Pairing of 66 active electrons in shells on a sphere's surface: quasi-spin bounds

Above four frozen levels, the model keeps four levels (l=4, l=5, l=6, l=7) at ε = 0, 5, 11, 18 (in model units), with room for Ω = 9, 11, 13, 15 time-reversed pairs. All 66 electrons are paired (seniority 0). With p_j pairs in level j, and S₊ = Σ S_j₊ creating a pair in any state,
H = 10 p₂ + 22 p₃ + 36 p₄ − G S₊S₋, G = 1.
Bound the lowest energy E in this sector.

Bounds are rounded outwards (lower ones down, upper ones up), and the terms that go into them to the safe side. Gaps come from the printed numbers, unless stated otherwise.

The levels are quasi-spins 9/2, 11/2, 13/2, 15/2, with S_j₊S_j₋ = p_j(Ω_j − p_j + 1). The Fermi sea p = (9, 11, 13, 0) gives E ≤ 396 − 1·(9·1 + 11·1 + 13·1) = 363. The total quasi-spin is ≤ 24, so its Casimir gives S₊S₋ ≤ 33·16 = 528 and E ≥ 396 − 1·528 = −132. The state φ that attains 528 fills each level to 11/16, and has energy (11/16)·936 − 528 ≤ 115.5.

Schur complement. The state φ draws 33 of 48 places without replacement, so its energy variance is (33·15/47)·[26832/48 − (936/48)²] ≤ 1882.58. Orthogonal to φ the quasi-spin is ≤ 23, so S₊S₋ ≤ 32·15 and H ≥ 396 − 1·480 = −84. The lower root of (115.5 − E)(−84 − E) = 1882.58 gives E ≥ −93.1.

Cauchy–Schwarz. Here the hole ordering S₊S₋ = S₋S₊ + 18 does better. With weights w = 0.16, 0.21, 0.28, 0.35 of sum 1, S₋S₊ ≤ Σ S_j₋S_j₊/w_j, so H ≥ Σ f_j(p_j) − 18 with convex f_j:
f₁ = −(1/0.16)(p + 1)(9 − p), increments −43.8, −31.3, −18.8, −6.3, …, 56.3
f₂ = 10 p − (1/0.21)(p + 1)(11 − p), increments −32.9, −23.3, −13.8, −4.3, …, 62.4
f₃ = 22 p − (1/0.28)(p + 1)(13 − p), increments −17.3, −10.1, −3.0, 4.1, …, 68.4
f₄ = 36 p − (1/0.35)(p + 1)(15 − p), increments −1.1, 4.6, 10.3, 16.0, …, 78.9
The 33 smallest increments end at 43.3 (next: 43.8) and give p = (7, 9, 9, 8), so E ≥ −100 − 5.24 + 55.14 + 108 − 18 ≥ 39.9.

Two-level pieces. Write H as a sum of three pieces, each with one step of the spectrum and a share of G, so that E is at least the sum of their minima. With q pairs above level k, a piece is tridiagonal in q, for two quasi-spins that Perron–Frobenius makes maximal.
k | piece | quasi-spins | q | lowest ≥
1 | 10 q − 0.17 S₊S₋ | 9/2, 39/2 | 24 to 33 | 164.82
2 | 12 q − 0.37 S₊S₋ | 10, 14 | 13 to 28 | 16.21
3 | 14 q − 0.46 S₊S₋ | 33/2, 15/2 | 0 to 15 | −120.15
Summing all three, E ≥ 60.8.

Barta. No off-diagonal element of H is positive, so E is at least the least local energy Hψ/ψ of any ψ > 0. With the amplitude Π x_j^p_j on each placement of the 33 pairs, Hψ/ψ = Σ 2ε_j p_j − G[33 + (Σ p_j/x_j)(Σ (Ω_j − p_j) x_j)]. For x = 1, 0.859, 0.69, 0.492, the five lowest of the 736 fillings p and the highest are
(5, 0, 13, 15): 826 − 1·(33 + 54.329·13.449) ≥ 62.3
(0, 5, 13, 15): 876 − 1·(33 + 55.15·14.154) ≥ 62.4
(4, 1, 13, 15): 836 − 1·(33 + 54.493·13.59) ≥ 62.4
(1, 4, 13, 15): 866 − 1·(33 + 54.985·14.013) ≥ 62.4
(3, 2, 13, 15): 846 − 1·(33 + 54.657·13.731) ≥ 62.5
(2, 11, 13, 7): 648 − 1·(33 + 47.874·10.936) ≥ 91.4
So E ≥ 62.3.

The projected BCS state (S₁₊ + 0.83 S₂₊ + 0.65 S₃₊ + 0.47 S₄₊)³³|0⟩/33! has a squared norm of about 26.6, the t³³ coefficient of (1 + t)⁹ (1 + 0.6889 t)¹¹ (1 + 0.4225 t)¹³ (1 + 0.2209 t)¹⁵. It has ⟨p⟩ ≈ 7.56, 8.60, 8.91, 7.93 and, from unrounded values, Σ 2ε_j⟨p_j⟩ ≤ 567.4779 and ⟨S₊S₋⟩ ≥ 490.3048, so E ≤ 567.4779 − 1·490.3048 ≤ 77.174. Barta's least and greatest local energies Hψ/ψ for a converged ψ > 0 (736 components, 30 ms) give 77.155 ≤ E ≤ 77.156, with ⟨p⟩ ≈ 7.54, 8.60, 8.90, 7.96. That upper bound is a gain of 285.844 on the sea, of which this projected state misses 0.0063%.

The column G = 1 gives the gap from each lower bound above to 77.156, as a share of that gain. The other two use their own gains, and retuned, unrounded bounds.
method | G = 0.25 | G = 1 | G = 4 | time
Casimir | 2159% | 73% | 14% | <1 ms
Schur | 2081% | 60% | 4.0% | <1 ms
Cauchy–Schwarz | 39% | 13% | 9.7% | 70 ms
two-level pieces | 233% | 5.7% | 0.27% | 30 ms
Barta | 357% | 5.2% | 0.22% | 50 ms